SU(2) electrons at fillings 1/3, 4/5 and 4/3 of bilayer graphene's N = 2 Landau level, with Rytova–Keldysh screening

Electrons with two degenerate flavours on the infinite plane are confined to bilayer graphene's N = 2 Landau level, with ν particles per flux quantum. Lengths are in magnetic lengths ℓ, and energies in e²/ℓ. The sheet is polarizable, with screening length 1.5. The pair potential is v(r) = ∫₀^∞ exp(−z) dz/√(r² + 2.25z²), with transform v̂(k) = 2π/(k(1 + 1.5k)). The level's form factor is F = 1 − (1/2)x + (1/16)x², with x = k². We bound ε, the least interaction energy per particle less the uniform mean field, over all flavour states, in this projected model.

Bounds are rounded outwards: lower ones and their terms down, and upper ones (the trial states' energies) up. Gaps and percentages come from the printed numbers.

The guiding centres Rⱼ have a structure factor s = ⟨|Σⱼ exp(ik·Rⱼ)|²⟩/N ≥ 0, averaged over angles and without the mean density's peak. Write x = k² and [f] = ∫s f exp(−x/2) dx. A particle has on average aₘ = 2ν − 2(−1)ᵐ + [Lₘ] ≥ 0 partners of relative angular momentum m, with Laguerre's Lₘ(x). Swapping a pair's flavours gives −(−1)ᵐ, so the SU(2) generators' structure factor, also nonnegative, has moments [Lₘ]′ = 3 − (3/2)aₘ for even m and −3 + (1/2)aₘ for odd m. Pairs of holes can't be negative in number either, so aₘ ≥ 12 − 12/ν for odd m and 4 − 4/ν for even m. With U = (1 − (1/2)x + (1/16)x²)² v̂/(4π), ε = ε₀ + [U]/2, where ε₀ = −½∫U exp(−x/2) dx = −0.23155, rounded down. Since s ≥ 0, any W ≤ U has [W] ≤ [U], and any Y ≥ 0 has [Y] ≥ 0. A certificate is a W whose moment the constraints bound from below. Interval arithmetic proves each inequality for all x > 0.

ν = 1/3.
W = 0.02272L₀ + 0.011475L₁ + 0.006135L₂ − 0.000005L₃ + 0.001505L₄ + 0.000185L₅ = 0.042015 − 0.030675x + 0.017x²/2 − 0.007865x³/6 + 0.00243x⁴/24 − 0.000185x⁵/120 ≤ U
Y = 0.00002L₀ − 0.00001L₁ + 0.00001L₂ − 0.00001L₃ + 0.00001L₄ − 0.00001L₅ = 0.00001 + 0.00003x − 0.00006x²/2 + 0.00007x³/6 − 0.00004x⁴/24 + 0.00001x⁵/120 ≥ 0

x | 0.5 | 1 | 2.4 | 2.6 | 4 | 7.8 | 9.4 | 15
U | 0.2011 | 0.0633 | 0.0025 | 0.0014 | 0 | 0.0281 | 0.0967 | 1.084
W | 0.0286 | 0.0186 | 0.0025 | 0.0011 | −0.0042 | 0.0281 | 0.0933 | 1.025
Y | 0.00002 | 0.00002 | 0.00002 | 0.00002 | 0.0001 | 0.0002 | 0.0004 | 0.0120

So [W] − [Y]′ = 0.0372 − 0.08403ν + 0.02275a₀ + 0.01148a₁ + 0.00615a₂ + 0.00152a₄ + 0.00019a₅, and ε ≥ −0.23155 + 0.00459 = −0.22696.

ν = 4/5. No short certificate was found that gains much.

ν = 4/3. No short certificate was found that gains much.

Upper bounds come from Hartree–Fock states with full flavours and one partly filled. Uniform occupation f of a flavour gives its particles fε₀.

State | ν = 1/3 | ν = 4/5 | ν = 4/3
uniform occupation | −0.0771 | −0.1852 | −0.1929
stripes | −0.1937 (period 4.9) | −0.2175 (period 5.6) | −0.2220 (period 4.9)
triangular Wigner crystal | −0.2082 | −0.2238 (of holes) | −0.2257
triangular crystal of 2-particle bubbles | −0.1983 | −0.2148 (of holes) | −0.2232
triangular crystal of 3-particle bubbles | −0.1786 | −0.2035 (of holes) | −0.2183
triangular crystal of 4-particle bubbles | −0.1556 | – | −0.2125

Optimized lower bounds follow, first from the pair constraints up to a given m, and last with one group of them left out.

Constraints | ν = 1/3 | ν = 4/5 | ν = 4/3 | Time
s ≥ 0 alone | −0.2316 | −0.2316 | −0.2316 | –
m ≤ 1 | −0.2314 | −0.2316 | −0.2316 | 0.04 s
m ≤ 3 | −0.2283 | −0.2316 | −0.2316 | 0.08 s
m ≤ 5 | −0.2269 | −0.2316 | −0.2316 | 0.07 s
m ≤ 7 | −0.2268 | −0.2316 | −0.2315 | 0.1 s
m ≤ 11 | −0.2267 | −0.2316 | −0.2315 | 0.2 s
m ≤ 15 | −0.2265 | −0.2316 | −0.2315 | 0.2 s
m ≤ 19 | −0.2265 | −0.2316 | −0.2315 | 0.2 s
m ≤ 19 without aₘ ≥ 0 | −0.2316 | −0.2316 | −0.2315 | –
m ≤ 19 without the flavour channel | −0.2265 | −0.2316 | −0.2315 | –
m ≤ 19 without hole pairs | – | – | −0.2316 | –

With gaps relative to the best trial energy:
At ν = 1/3, −0.2265 ≤ ε ≤ −0.2082 (8.8%); at maximal polarization, the pair constraints of the one partly filled flavour give ε ≥ −0.2262.
At ν = 4/5, −0.2316 ≤ ε ≤ −0.2238 (3.5%); at maximal polarization, the pair constraints of the one partly filled flavour give ε ≥ −0.2270.
At ν = 4/3, −0.2315 ≤ ε ≤ −0.2257 (2.6%); at maximal polarization, the pair constraints of the one partly filled flavour give ε ≥ −0.2302.

The first amplitudes at the relaxations' optima are uncertified, and 0 means under 0.0005. They're left out for ν = 4/5 and ν = 4/3.

m | 0 | 1 | 2 | 3 | 4 | 5 | 6 | 7
pseudopotential Vₘ | 0.415 | 0.346 | 0.297 | 0.258 | 0.233 | 0.210 | 0.194 | 0.180
ν = 1/3: aₘ with pair constraints | 0 | 0 | 0 | 0.87 | 0 | 1.59 | 4.08 | 0
in the best trial state | 0 | 0.28 | 0 | 1.40 | 0 | 2.08 | 0 | 1.52